Metropolis dynamics of a binary source with two bits of memory

A doubly infinite stationary sequence of bits continues with a 1 after 00, 01, 10 and 11 with probabilities 1/3, 2/3, 1/3 and 1/3. Each site flips at the rate min(1, new probability/old probability). Bound the generator's gap Δ in equilibrium.

All bounds are rounded outwards (lower ones down, upper ones up). The percentage width comes from the printed bounds, as does the percentage after “at least”, which is rounded down.

Minus the generator is H = Σhᵢ, where hᵢ flips site i (the dot), and is a projector times the sum g of its two rates:
context | 0 → 1 | 1 → 0 | g
00·00 00·01 10·00 10·01 11·11 | 1/4 | 1 | 5/4
00·10 01·00 01·01 10·10 | 1 | 1/2 | 3/2
00·11 10·11 11·00 11·01 | 1/2 | 1 | 3/2
01·10 | 1 | 1/4 | 5/4
01·11 11·10 | 1 | 1 | 2

Path coupling gives Δ ≥ κ if a one-site difference between two copies always heals faster, by κ, than it spreads. It spreads to a neighbour at the difference of that neighbour's two flip rates. The worst contexts, one for each net rate:
context | healing rate | spreading rates at offsets −2,−1,1,2 | net
0000·1000 | 3/2 | 0, 1/4, 1/2, 1/2 | 1/4
0000·0110 | 5/4 | 0, 3/4, 1/2, 0 | 0
0000·0000 | 5/4 | 0, 3/4, 3/4, 0 | −1/4
0011·1110 | 5/4 | 1/2, 1/2, 0, 3/4 | −1/2
0011·1100 | 5/4 | 1/2, 1/2, 1/2, 1/2 | −3/4
So it fails.

On 2 free sites (in parentheses) between fixed ones, the nonzero blocks of H are
00(00,01,10,11)00 (and 3 more with this spectrum): [[2,−1,−1,0], [−4,8,0,−4], [−4,0,8,−4], [0,−2,−2,4]]/4, characteristic polynomial x(x − 2)(2x² − 7x + 4), eigenvalues 0, (7 − √17)/4, 2, (7 + √17)/4
00(00,01,10,11)10 (and 4 more with this spectrum): [[5,−4,−1,0], [−2,4,0,−2], [−4,0,8,−4], [0,−4,−1,5]]/4, characteristic polynomial x(4x − 5)(4x² − 17x + 17), eigenvalues 0, 5/4, (17 − √17)/8, (17 + √17)/8
00(00,01,10,11)11 (and 5 more with this spectrum): [[3,−2,−1,0], [−4,6,0,−2], [−4,0,8,−4], [0,−4,−4,8]]/4, characteristic polynomial x(4x − 7)(2x² − 9x + 8), eigenvalues 0, (9 − √17)/4, 7/4, (9 + √17)/4
01(00,01,10,11)10: [[4,−2,−2,0], [−1,3,0,−2], [−1,0,3,−2], [0,−2,−2,4]]/2, eigenvalues 0, 3/2, 2, 7/2

On 3 free sites, the slowest blocks of H are
00(000,001,010,011,100,101,110,111)00 (and 3 more with this spectrum): [[3,−1,−1,0,−1,0,0,0], [−4,9,0,−4,0,−1,0,0], [−4,0,12,−4,0,0,−4,0], [0,−2,−2,6,0,0,0,−2], [−4,0,0,0,9,−1,−4,0], [0,−4,0,0,−4,12,0,−4], [0,0,−2,0,−2,0,6,−2], [0,0,0,−4,0,−1,−4,9]]/4, characteristic polynomial x(8x² − 30x + 23)(128x⁵ − 1632x⁴ + 7912x³ − 17994x² + 18741x − 6762), eigenvalues 0, 0.741, (15 − √41)/8, 2.11, 2.47, …
00(000,001,010,011,100,101,110,111)11 (and 3 more with this spectrum): [[4,−2,−1,0,−1,0,0,0], [−4,7,0,−2,0,−1,0,0], [−4,0,12,−4,0,0,−4,0], [0,−4,−4,10,0,0,0,−2], [−4,0,0,0,10,−2,−4,0], [0,−4,0,0,−4,12,0,−4], [0,0,−2,0,−2,0,5,−1], [0,0,0,−4,0,−4,−4,12]]/4, eigenvalues 0, 0.817, 1.42, 1.92, 2.42, …

A short certificate, checked exactly, is M = 0.5{h₁,h₂} + 0.5{h₂,h₃} + {h₁,h₃} + ΣᵢΣ_P aᵢ(P) g(P) Pᵢ ≥ 0, where h = Σg(P) P, with one projector P for each context:
context | g | a₁, a₂, a₃ | g − Σa
00·00 | 5/4 | −0.32, 1.25, −0.32 | 0.64
00·01 | 5/4 | 0, 1.04, −0.43 | 0.64
00·10 | 3/2 | 1.14, −0.25, −0.03 | 0.64
00·11 | 3/2 | 0.6, 0.35, −0.09 | 0.64
01·00 | 3/2 | −0.03, −0.24, 1.13 | 0.64
01·01 | 3/2 | −0.08, −0.22, 1.16 | 0.64
01·10 | 5/4 | 0.65, −0.68, 0.64 | 0.64
01·11 | 2 | 0.8, −0.25, 0.81 | 0.64
10·00 | 5/4 | −0.43, 1.05, −0.01 | 0.64
10·01 | 5/4 | 0.35, −0.05, 0.31 | 0.64
10·10 | 3/2 | 1.16, −0.22, −0.08 | 0.64
10·11 | 3/2 | 0.45, 0.15, 0.26 | 0.64
11·00 | 3/2 | −0.1, 0.35, 0.61 | 0.64
11·01 | 3/2 | 0.28, 0.13, 0.45 | 0.64
11·10 | 2 | 0.85, −0.27, 0.78 | 0.64
11·11 | 5/4 | 0.3, 0, 0.31 | 0.64
The anticommutators have total weight 1 at each distance up to 2, as in H², and farther terms commute and have products ≥ 0. So the translates of M add up to at most H² − 0.64H, and Δ ≥ 0.64.

The transfer matrix on 00, 01, 10, 11 is [[2,1,0,0], [0,0,1,2], [2,1,0,0], [0,0,2,1]]/3. From x(x − 1)(9x² + 1) = 0 its top eigenvalue is 1, with left vector (2, 1, 1, 1) and right (1, 1, 1, 1). So P(000) = 4/15, P(001) = 2/15, P(010) = 1/15, P(011) = 2/15, P(100) = 2/15, P(101) = 1/15, P(110) = 2/15, P(111) = 1/15.

Upper bounds. A test function Σₓe^(ikx)uₓ gives Δ ≤ f/S, its Dirichlet form over its variance, per site. Below, [w] is 1 where the string w occurs and 0 elsewhere. For u = [0] at k = π/3, f sums probability × rate × |change|² over one direction of each move that contributes: 0(1→0)0 1/15 × 1 × 1; 0(1→0)10 4/45 × 1/2 × 1; 0(1→0)11 2/45 × 1 × 1; 01(1→0)0 4/45 × 1/2 × 1; 01(1→0)10 4/135 × 1/4 × 1; 01(1→0)11 2/135 × 1 × 1; 11(1→0) 1/15 × 1 × 1. S is the Fourier sum of the covariances at all distances. The best few distinct bounds from each length of string, with k the best multiple of π/2 or π/3 for each u:
u | mean | covariance at distance 0, 1, … | k | S | f | Δ ≤
[0] | 3/5 | 6/25, 1/25, −2/75 | π/3 | 114/365 | 13/45 | 0.925
[00] | 2/5 | 6/25, 8/75, 4/225 | 0 | 58/125 | 4/9 | 250/261
[11] | 1/5 | 4/25, 2/75, −4/225 | π/2 | 1/5 | 4/15 | 4/3
[000] | 4/15 | 44/225, 8/75, 32/675 | 0 | 572/1125 | 23/45 | 575/572
[001] | 2/15 | 26/225, −4/225, −4/225 | π/3 | 142/1095 | 1/5 | 219/142
[0000] | 8/45 | 296/2025, 176/2025, 32/675, 128/6075 | 0 | 0.459 | 124/243 | 1.12
Optimizing u on 3, 4, 5, 7, 9 sites (4, 8, 16, 64, 256 parameters, 0.5 s) gives Δ ≤ 0.8905, 0.8889, 0.8866, 0.8864, 0.8864 at k = 17π/48.

Lower bounds. Let εₘ be the least nonzero level of m consecutive terms with the worst fixed boundary. Terms more than 2 apart commute, so their products are ≥ 0, and ‖h‖ ≤ 2. Squaring the block and adding its translates, as Knabe did, then gives Δ ≥ (mεₘ − 2² × 2)/(m − 2), which no length below makes positive. More flexibly, a semidefinite program makes Σᵢⱼhᵢhⱼ/(m − |i − j|) − γΣhᵢ/m + Y⊗1 − 1⊗Y ≥ 0 on the block, where Y acts on the excited states of m − 1 terms, within each class of strings that they connect. Over all translates Y cancels and only distant products are missing, so H² ≥ γH and Δ ≥ γ.
m | largest matrix | εₘ ≥ | that boundary | unknowns in Y | γ | seconds
3 | 8 | 0.7407 | 00…00 | 96 | 0.821 | 0.08
4 | 16 | 0.7830 | 00…11 | 448 | 0.8777 | 0.2
5 | 32 | 0.7959 | 00…10 | 1920 | 0.8849 | 2
6 | 64 | 0.8044 | 00…00 | – | not run | 0.02
7 | 128 | 0.8068 | 00…00 | – | not run | 0.1
8 | 256 | 0.8076 | 00…00 | – | not run | 0.6

What mattered at m = 5. Each version of that inequality is limited by a worst block state (uncertified), whose products at distance 0, 1, … add up to about the best γ, in units of its energy. With Y = 0 it has 18.3, 31.3, 0.8, 31.3, 18.3% of its energy on successive terms (averaged over degenerate states), whereas Y forces equal shares.
version | % of its energy in the leading contexts | products by distance | γ
Y = 0 | 00·00: 20, 00·10: 12, 01·00: 12, 00·01: 9, the rest: 47 | 1.413, −0.563, −0.258, 0.001, 0.0002 | 0.593
no products beyond distance 2 | 00·00: 19, 00·01: 12, 10·00: 12, 00·10: 11, the rest: 46 | 1.393, −0.494, −0.053 | 0.845
full | 00·00: 15, 00·10: 11, 01·00: 11, 00·11: 10, the rest: 53 | 1.449, −0.305, −0.267, 0.005, 0.003 | 0.8849

So 0.8849 ≤ Δ ≤ 0.8864, a width of 0.17% of the upper bound. The level ε₈ ≤ 0.8077, with 17, 27, 4, 2, 2, 4, 27, 17% of its energy on successive terms (averaged over its degenerate states), lies at least 8.7% below Δ: the ends put it inside the bulk gap.